Band bottom of an orthorhombic array of antidots with space group Pnnn

A particle in the infinite continuum has H = −∇²/(4π²) + V. The cell is spanned by perpendicular vectors of lengths 1, 1.25 and 1.5. With centres in fractional coordinates, V = 0.5 in cubes of side 0.38 (parallel to the axes) centred at (1/4, 1/4, 1/4) and (3/4, 3/4, 3/4); V = 0.5 in cubes of side 0.26 (parallel to the axes) centred at (0, 0, 1/2), (0, 1/2, 0), (1/2, 0, 0) and (1/2, 1/2, 1/2); and V = 0 elsewhere. Bound its least energy E₀.

Bounds are rounded outwards (lower ones down, upper ones up), and each term in a sum's upper bound is rounded up. Percentage widths come from the printed numbers.

The cubes fill f = 2×0.38³/1.875 ≈ 0.05853 and 4×0.26³/1.875 ≈ 0.0374955 of the cell. So ⟨V⟩ ≈ 0.0480128, its variance is σ² ≈ 0.021701, and 0 ≤ E₀ ≤ 0.04802. Wave vectors are listed in the reciprocal basis, so exp(2πi G·r) is periodic for integers G = (h, j, l), and |G|² = h² + 0.64j² + (4/9)l². The ground state is periodic, and every wave but the constant has kinetic energy t = |G|² ≥ 4/9. Temple's bound is ⟨V⟩ − σ²/(4/9 − ⟨V⟩) ≥ −0.0068, no better than min V. Capping all those t at 4/9 lowers H to 4/9 + V minus 4/9 times the projector on the constant. So E is a lower bound if 4/9 + V − E is positive, with harmonic mean at least 4/9. At E = 0.02316 that mean is 1/(0.05853/(4/9 + 0.47684) + 0.0374955/(4/9 + 0.47684) + 0.9039745/(4/9 − 0.02316)) ≈ 0.444447.

The Fourier coefficients are V(G) = Σ V f F S, where F is the product of sin x/x at x = π × side × each Cartesian component of G, and S is the mean of exp(−2πi G·r) over the centres. Let w sum |V(G)|² over a set of equivalent G, so that by Parseval the w total σ². Among the first shells, it vanishes for (0, 0, 1), (0, 1, 0) and (1, 0, 0). Off the constant, H ≥ t, so by the Schur complement any E below 4/9 with Σ w/(t − E) ≤ ⟨V⟩ − E is a lower bound. Try E = 0.03689, with F and w calculated from unrounded values:

G | count | t | F | S | w | w/(t − 0.03689) ≤
(0, 1, 1) | 4 | 244/225 | 0.767, 0.885 | −1, 0 | 0.002017 | 0.001926
(1, 0, 1) | 4 | 13/9 | 0.699, 0.849 | −1, 0 | 0.0016747 | 0.001190
(1, 1, 0) | 4 | 1.64 | 0.666, 0.830 | −1, 0 | 0.0015183 | 0.000948
(0, 0, 2) | 2 | 16/9 | 0.628, 0.814 | −1, 1 | 1.95×10⁻⁵ | 0.000012
(1, 1, 1) | 8 | 469/225 | 0.598, 0.790 | 0, −1 | 0.001754 | 0.000857

The remaining 0.014718, or 68% of σ², has t ≥ 544/225 and adds at most 0.006182. The total, 0.011115, is under ⟨V⟩ − E ≥ 0.011122, so E₀ ≥ 0.03689, which beats 0.02316.

Now keep all waves below t = Λ, and write [g] for a function's matrix in them. Schur's bound subtracts ([V²] − [V]²)/(Λ − E) from [V]. Capping the kinetic energy at Λ replaces [V] by [1/(Λ + V − E)]⁻¹ − Λ + E, since a positive g is at least [1/g]⁻¹. Either way, E is a lower bound if t plus that matrix has no eigenvalue below E.

waves | Λ | Ritz (upper) | Schur | capped | width/(⟨V⟩ − E₀) | time
1 | 4/9 | 0.049 | −0.001 | 0.023 | 451% | 3 ms
15 | 1.64 | 0.0452 | 0.0349 | 0.0369 | 144% | 4 ms
51 | 3.56 | 0.0434 | 0.0401 | 0.0403 | 54% | 8 ms
151 | 7.20 | 0.04249 | 0.04153 | 0.04156 | 16% | 32 ms
405 | 13.8 | 0.04231 | 0.04193 | 0.04194 | 6.4% | 0.2 s
961 | 25.3 | 0.04225 | 0.04208 | 0.04208 | 2.9% | 2.0 s

So 0.04208 ≤ E₀ ≤ 0.04225. The table's percentages take ⟨V⟩ − E₀ as 0.0057628. From 151 waves on, the width falls about as Λ^−1.4. The Ritz state has kinetic energy 0.0051, and 4.2% and 3.2% of its weight in the two sets of cubes, which fill 5.9% and 3.7%.

Second-order perturbation theory has Σw/t ≈ 0.001860 + 0.001159 + 0.000926 + 0.000011 + 0.000841, plus at most 0.006088. Its energy, in [0.03712, 0.04322], isn't placed on either side of E₀ by these bounds.

At other strengths:

V scaled by | ⟨V⟩ | capped, one wave | E₀ from 405 waves
−1 | −0.04801 | −0.17648 | [−0.05603, −0.05549]
0.25 | 0.01200 | 0.00952 | [0.011585, 0.011612]
1 | 0.04801 | 0.02316 | [0.04194, 0.04231]
4 | 0.19205 | 0.03543 | [0.1214, 0.1252]